Two electrons in an oblate quantum dot

Two electrons in a trap with frequencies 1, 1 and 1.5 have the relative Hamiltonian H = p² + ¼[x² + y² + 2.25z²] + λ/r on ℝ³, in oscillator units, with λ = 14. E₁ ≤ E₂ ≤ … are its triplet levels that are odd in z, with angular momentum 0 about that axis.

Bounds, including ρ, are rounded outwards (lower ones down, upper ones up). Gaps come from the printed numbers.

At λ = 0, the levels 1.5(i + ½) + (j + 1), with i odd and j = 0, 2, …, begin with 3.25 at (1, 0), 5.25 at (1, 2), 6.25 at (3, 0), 7.25 at (1, 4), 8.25 at (3, 2), 9.25 at (1, 6), 9.25 at (5, 0), 10.25 at (3, 4) and 11.25 at (1, 8). The tangent 14/r ≥ 21/3.12 − 7r²/3.12³ takes 0.92192 off each squared trap frequency, leaving modes 1.1524 and 0.2794. So E₁ ≥ 8.738 from 6.7308 + 1.5 × 1.1524 + 1 × 0.2794 and E₂ ≥ 9.297 from 6.7308 + 1.5 × 1.1524 + 3 × 0.2794.

Trial functions are rᵏ Y(l, m = 0) exp(−0.3r²), with θ the angle from the z axis and |l| ≤ k ≤ D. H sends rᵏ to [l(l + 1) − k(k + 1)]rᵏ⁻² + λrᵏ⁻¹ + (1.2k + 1.8)rᵏ + (−0.11 + 0.3125 cos²θ)rᵏ⁺², and between l = 1, 3 and 5, cos²θ has diagonal 3/5, 23/45, 59/117 and couplings √(12/175) and √(400/6237).

Levels rise with λ, and if Eₙ₊₁ ≥ ρ, a state with mean η < ρ and variance σ² proves Eₙ ≥ η − σ²/(ρ − η). So start from E₉ ≥ 11.25, and raise λ while the Ritz value of E₈ (D = 28) stays under that.
λ | Ritz values just below η | η − σ²/(ρ − η) | from here on
2.75 | 8.28, 9.28, 10.17, 10.42 | 11.1582 − (4.3×10⁻¹⁴)/(11.25 − 11.1582) | E₈ ≥ 11.158
4.5 | 8.30, 8.92, 9.90, 10.74 | 11.1151 − (6.1×10⁻¹⁵)/(11.158 − 11.1151) | E₇ ≥ 11.115
5.5 | 7.53, 8.71, 9.28, 10.25 | 11.0661 − (5.0×10⁻¹⁴)/(11.115 − 11.0661) | E₆ ≥ 11.066
7.75 | 7.04, 8.38, 9.58, 10.07 | 11.0218 − (1.8×10⁻¹⁶)/(11.066 − 11.0218) | E₅ ≥ 11.021
10.25 | 8.01, 9.30, 10.46 | 10.9209 − (2.4×10⁻¹⁵)/(11.021 − 10.9209) | E₄ ≥ 10.92
11.5 | 8.47, 9.74 | 10.8843 − (4.6×10⁻¹⁶)/(10.92 − 10.8843) | E₃ ≥ 10.884

At λ = 14, take ρ = 10.884. On the lowest two Ritz vectors, each negative eigenvalue μ of H − ρ against (H − ρ)² gives one of Lehmann's lower bounds ρ + 1/μ, from E₂ down. E₁'s gap is relative to its Coulomb shift 6.09.
D | functions | E₂ | E₁ | σ² for E₁ | gap | time
4 | 6 | [9.37, 11.11] | ≤ 9.448 | 0.30 | – | 8 ms
6 | 12 | [9.49, 10.69] | [9.07, 9.36] | 0.047 | 4.8% | 10 ms
8 | 20 | [10.43, 10.61] | [9.3398, 9.3429] | 0.0041 | 0.051% | 10 ms
12 | 42 | [10.59854, 10.59943] | [9.3422443, 9.3422506] | 9.5×10⁻⁶ | 0.00010% | 20 ms
16 | 72 | [10.5993980, 10.5993996] | [9.342249662, 9.342249669] | 9.7×10⁻⁹ | 1.1×10⁻⁷% | 40 ms
Neither 5.25 nor 9.297 could have served as Temple's ρ for E₁. E₁'s trial state has weights 0.6718, 0.2941, 0.0321, 0.0019 in l = 1, 3, 5, 7, and under 0.0001 in each other l.